How much charge puts FB¹³⁺'s 1sσ level at −800/9?

An electron in ℝ³ has H = −½Δ − λ(9/r_A + 5/r_B) in atomic units, with A and B fixed 0.3 apart. 1sσ is the lowest level with axial angular momentum 0. We enclose the coupling λ at which its energy is −800/9.

Bounds are rounded outwards (lower ones down, upper ones up), and the denominator ⟨P·WP⟩ is rounded down. Gaps come from the printed bounds.

Put ξ = (r_A+r_B)/0.3, η = (r_B−r_A)/0.3 and ψ = e^(−2ξ)P(ξ,η). Times 2r_Ar_B, the equation becomes LP = λWP, with W = 4.2ξ + 1.2η ≥ 3 and
LP = −(ξ²−1)(P_ξξ − 4P_ξ) − 2ξ(P_ξ − 2P) − (1−η²)(P_ηη − 4P) + 2ηP_η.
L is symmetric for the weight e^(−4ξ), under which ξ and η are independent, with ⟨ξ⟩ = 5/4, ⟨ξ²⟩ = 13/8, ⟨ξ³⟩ = 71/32, ⟨ξ⁴⟩ = 103/32, ⟨η²⟩ = 1/3, ⟨η⁴⟩ = 1/5, ⟨η⁶⟩ = 1/7, ⟨η⁸⟩ = 1/9, ⟨η¹⁰⟩ = 1/11 and ⟨η¹²⟩ = 1/13.

λ is the lowest eigenvalue of this problem, and Temple's bound needs a floor ρ under the second. The values of 1/λ are the eigenvalues of the attraction relative to −½Δ + 800/9. For one charge Z they are (3/40)Z times 1 (once), 1/2, 1/3, …, from hydrogen's levels at m = 0. By Weyl's inequality, the sum's second is at most A's second plus B's first. So 1/λ₂ ≤ (27/40)(1/2) + (3/8)(1), and ρ = 80/57 will do. Adding the two top ones already gives λ ≥ 20/21.

L acts as
L(1) = 4 + 4ξ − 4η²,
L(η) = 6η + 4ξη − 4η³,
L(η²) = −2 + 10η² + 4ξη² − 4η⁴,
L(η³) = −6η + 16η³ + 4ξη³ − 4η⁵,
L(ξη⁴) = −12ξη² − 4η⁴ + 22ξη⁴ + 8ξ²η⁴ − 4ξη⁶,
so P = 4 + 5η + 5η² + 3η³ + ξη⁴ has LP = 6 + 16ξ + 12η + 20ξη + 34η² + 8ξη² + 28η³ + 12ξη³ − 24η⁴ + 22ξη⁴ − 12η⁵ + 8ξ²η⁴ − 4ξη⁶ and WP = 16.8ξ + 4.8η + 21ξη + 6η² + 21ξη² + 6η³ + 12.6ξη³ + 3.6η⁴ + 4.2ξ²η⁴ + 1.2ξη⁵.
Then ⟨P·LP⟩/⟨P·WP⟩ ≈ 418.723/326.001, the mean, is between 1.2844 and 1.2845, so λ ≤ 1.2845. The residual f = LP − 1.28WP is
6 − 5.504ξ + 5.856η − 6.88ξη + 26.32η² − 18.88ξη² + 20.32η³ − 4.128ξη³ − 28.608η⁴ + 22ξη⁴ − 12η⁵ + 2.624ξ²η⁴ − 1.536ξη⁵ − 4ξη⁶.
Averaged over η, f² is about 143.81 − 238.65ξ + 109.40ξ² − 9.0115ξ³ + 0.76504ξ⁴, and its exact coefficients give ⟨f²⟩ ≤ 5.74. The variance is at most ⟨f²/W⟩/⟨P·WP⟩, and W ≥ 3 puts that under 5.74/(3×326.001) ≤ 0.00587. Temple's bound, mean − variance/(ρ − mean), is λ ≥ 1.2844 − 0.00587/(80/57 − 1.2845) ≥ 1.235.

Goerisch's device recovers what W ≥ 3 wastes: for any polynomial w, ⟨f²/W⟩ ≤ 2⟨fw⟩ − ⟨Ww²⟩ + ⟨(f−Ww)²⟩/3. From 1.92 at w = 0, the best w of degrees (0,1) in ξ and η gives 1.85 (λ ≥ 1.2367), (1,2) gives 1.02 (λ ≥ 1.2581), (1,4) gives 0.949 (λ ≥ 1.2599), (2,6) gives 0.845 (λ ≥ 1.2626) and (4,8) gives 0.838 (λ ≥ 1.2628).

At w = 0, dropping any term but the 4 from 4 + 5η + 5η² + 3η³ + ξη⁴ leaves only λ ≤ 1.36 without 5η, only λ ≤ 1.34 without 5η², [0.95, 1.30] without 3η³ and [1.17, 1.29] without ξη⁴.

Lehmann's method maximizes Temple's bound over all P of given degrees in ξ and η, still with ρ = 80/57. The small w has the same degrees as P, and the large w, which the gap refers to, one more in ξ and two more in η. Each row raises whichever degree turns out to help more.
degrees | λ ≥ (small w) | λ ≥ (large w) | λ ≤ | gap/λ | time
(0,0) | none | none | 1.461 | – | 1 ms
(0,1) | none | none | 1.351 | – | 2 ms
(0,2) | 1.004 | 1.122 | 1.293 | 13% | 3 ms
(0,3) | 1.196 | 1.238 | 1.286 | 3.7% | 4 ms
(1,3) | 1.249 | 1.262 | 1.284 | 1.7% | 10 ms
(1,4) | 1.2795 | 1.2809 | 1.2828 | 0.15% | 20 ms
(1,5) | 1.28165 | 1.28218 | 1.28268 | 0.039% | 20 ms
(2,5) | 1.282499 | 1.282566 | 1.282656 | 0.0070% | 50 ms
(2,6) | 1.282608 | 1.282632 | 1.282655 | 0.0018% | 70 ms

By scaling, charges 9 and 5 at the distance 0.3λ have the energy (−800/9)/λ². By the virial theorem, distance times energy falls as they part, so FB¹³⁺ at 0.3 has 1sσ above (−800/9)/1.282632 ≥ −69.31.